Building a superpotential for the Hulthén potential, one function at a time

In the continuum in three dimensions, H = −½∇² + V(r) in atomic units, with V(r) = −0.025/(e^(0.025r) − 1). Bound the lowest level E with ℓ = 1 and with ℓ = 2 by factorizing H. Errors are relative to the binding energy.

Bounds are rounded outwards (lower ones down, upper ones up). Errors come from the printed numbers, unless stated otherwise; those marked "under" are worst cases, rounded up.

For ℓ = 1 and any φ(r), let A = d/dr − 2/r + φ. On reduced radial functions H = ½A†A + L, where L = V + ½(φ′ + 4φ/r − φ²), so E ≥ inf L (Barta), as A†A ≥ 0. If the solution of Au = 0 has a finite norm and energy, it gives the upper bound ⟨L⟩. Maximizing inf L is a convex problem. Of 27 candidate terms, each step adds the one that does best and can be rounded and proved in interval arithmetic, with near ties going to the shorter formula. A few of the others, picked by rank, are compared with it, using unrounded and uncertified optima. The tables give each step's bounds, L at a few radii, and the time to round and prove the lower bound. Errors are measured from the middle of the node count's interval.

1. Alone, 1/(20 + r) leaves an error of 10%. Using a constant instead would make it 1.2 times as large, and using e^(−0.05r) instead would make it 1.2 times as large. With φ = 12/(20 + r), L = −0.025/(e^(0.025r) − 1) + 24/(r(20 + r)) − 78/(20 + r)² ≥ −0.124, tightest at r ≈ 3.8. Here u = r² (20 + r)⁻¹².
2. Adding r/(400 + r²) removes 97% of the error. That gain would be 99.7% as large with r e^(−0.0025r²), 74% with e^(−0.2r) and under 1% with 1/r. With φ = 10.2/(20 + r) + 7.8r/(400 + r²), L = −0.025/(e^(0.025r) − 1) + 20.4/(r(20 + r)) + 19.5/(400 + r²) − 57.12/(20 + r)² − 79.56r/((20 + r)(400 + r²)) − 38.22r²/(400 + r²)² ≥ −0.11307, tightest at r ≈ 2.9 and 8.4. Here u = r² (400 + r²)^(−3.9) (20 + r)^(−10.2).
3. Adding a constant removes 94% of the error. That gain would be 68% as large with r/(1 + r²), 61% with r e^(−r) and under 1% with 1/r. With φ = 0.52/(20 + r) + 0.35r/(400 + r²) + 0.47459, L = 0.94918/r − 0.11261783405 − 0.025/(e^(0.025r) − 1) + 1.04/(r(20 + r)) − 0.2467868/(20 + r) + 0.875/(400 + r²) − 0.1661065r/(400 + r²) − 0.3952/(20 + r)² − 0.182r/((20 + r)(400 + r²)) − 0.41125r²/(400 + r²)² ≥ −0.112779, tightest at r ≈ 3.1 and 9.3.
4. Adding r e^(−0.04r²) removes 82% of the error. That gain would be 98% as large with r/(25 + r²). With φ = 0.51/(20 + r) + 0.357r/(400 + r²) + 0.47471 + 0.000093r e^(−0.04r²), φ′ = −0.51/(20 + r)² − 0.357(20 + r)(r − 20)/(400 + r²)² + 0.00000372(25 − 2r²)e^(−0.04r²) and L ≥ −0.1127638, tightest at r ≈ 2.4 and 6.1.

A validated node count gives −0.112760466 < E < −0.112760465.
step | lower | error | upper | error | L(1) | L(2.8) | L(4.7) | L(7.3) | L(10) | time
1 | −0.124 | 10% | −0.1112 | 1.4% | −0.022 | −0.119 | −0.122 | −0.109 | −0.095 | 20 ms
2 | −0.11307 | 0.27% | −0.1127585 | 0.0017% | −0.10670 | −0.11307 | −0.11282 | −0.11297 | −0.11281 | 40 ms
3 | −0.112779 | 0.016% | −0.1127604618 | 3.3×10⁻⁶% | −0.112370 | −0.112776 | −0.112766 | −0.112770 | −0.112777 | 80 ms
4 | −0.1127638 | 0.0030% | −0.1127604643 | under 2×10⁻⁶% | −0.1126833 | −0.1127630 | −0.1127627 | −0.1127632 | −0.1127561 | 0.1 s

Refitting without one term multiplies the final unrounded error by 3800 (1/(20 + r)), 140 (r/(400 + r²)), 36 (a constant) and 5.4 (r e^(−0.04r²)). At step 4 the dual optimum (uncertified), the lowest-energy distribution that these terms can't rule out, puts probabilities 0.34 and 0.66 at r ≈ 2.34 and 6.29. Its ⟨r⟩ ≈ 4.95 and ⟨V⟩ ≈ −0.238 compare with the true 5.01 and −0.237.

For ℓ = 2, L = V + ½(φ′ + 6φ/r − φ²).

1. Alone, 1/(50 + r) leaves an error of 6.6%. Using e^(−0.02r) instead would make it 1.2 times as large, and using 1/√r instead would make it 3.8 times as large. With φ = 20/(50 + r), L = −0.025/(e^(0.025r) − 1) + 60/(r(50 + r)) − 210/(50 + r)² ≥ −0.0465, tightest at r ≈ 9.3. Here u = r³ (50 + r)⁻²⁰.
2. Adding r e^(−0.0004r²) removes 97% of the error. That gain would be 99.7% as large with r/(2500 + r²). With φ = 17/(50 + r) + 0.005079r e^(−0.0004r²), L = −0.025/(e^(0.025r) − 1) + 0.0177765e^(−0.0004r²) − 0.0000020316r²e^(−0.0004r²) − 0.0000128981205r²e^(−0.0008r²) + 51/(r(50 + r)) − 0.086343r e^(−0.0004r²)/(50 + r) − 153/(50 + r)² ≥ −0.043677, tightest at r ≈ 7.9 and 18. Here u = r³ (50 + r)⁻¹⁷ exp(6.34875e^(−0.0004r²)).
3. Adding r e^(−0.5r) removes 82% of the error. That gain would be 96% as large with a constant. With φ = 17.03/(50 + r) + 0.0050135r e^(−0.0004r²) − 0.00447r e^(−0.5r), φ′ = −17.03/(50 + r)² + 0.0000040108(1250 − r²)e^(−0.0004r²) + 0.002235(r − 2)e^(−0.5r) and L ≥ −0.043616, tightest at r ≈ 4.4, 7.9 and 16.

A validated node count gives −0.043603051 < E < −0.043603050.
step | lower | error | upper | error | L(3) | L(6.5) | L(10) | L(15) | L(20) | time
1 | −0.0465 | 6.6% | −0.04333 | 0.63% | −0.0184 | −0.0441 | −0.0464 | −0.0431 | −0.0385 | 20 ms
2 | −0.043677 | 0.17% | −0.04360262 | 0.00099% | −0.04199 | −0.043643 | −0.043653 | −0.043657 | −0.043646 | 40 ms
3 | −0.043616 | 0.030% | −0.04360284 | 0.00048% | −0.043526 | −0.043614 | −0.043612 | −0.043615 | −0.043543 | 90 ms

At step 3 the dual optimum (uncertified), the lowest-energy distribution that these terms can't rule out, puts probabilities 0.090, 0.546 and 0.364 at r ≈ 4.14, 8.39 and 15.4. Its ⟨r⟩ ≈ 10.6 and ⟨V⟩ ≈ −0.0985 compare with the true 10.6 and −0.0986.

These factorizations alone put the excitation energy between 0.069144 and 0.069161.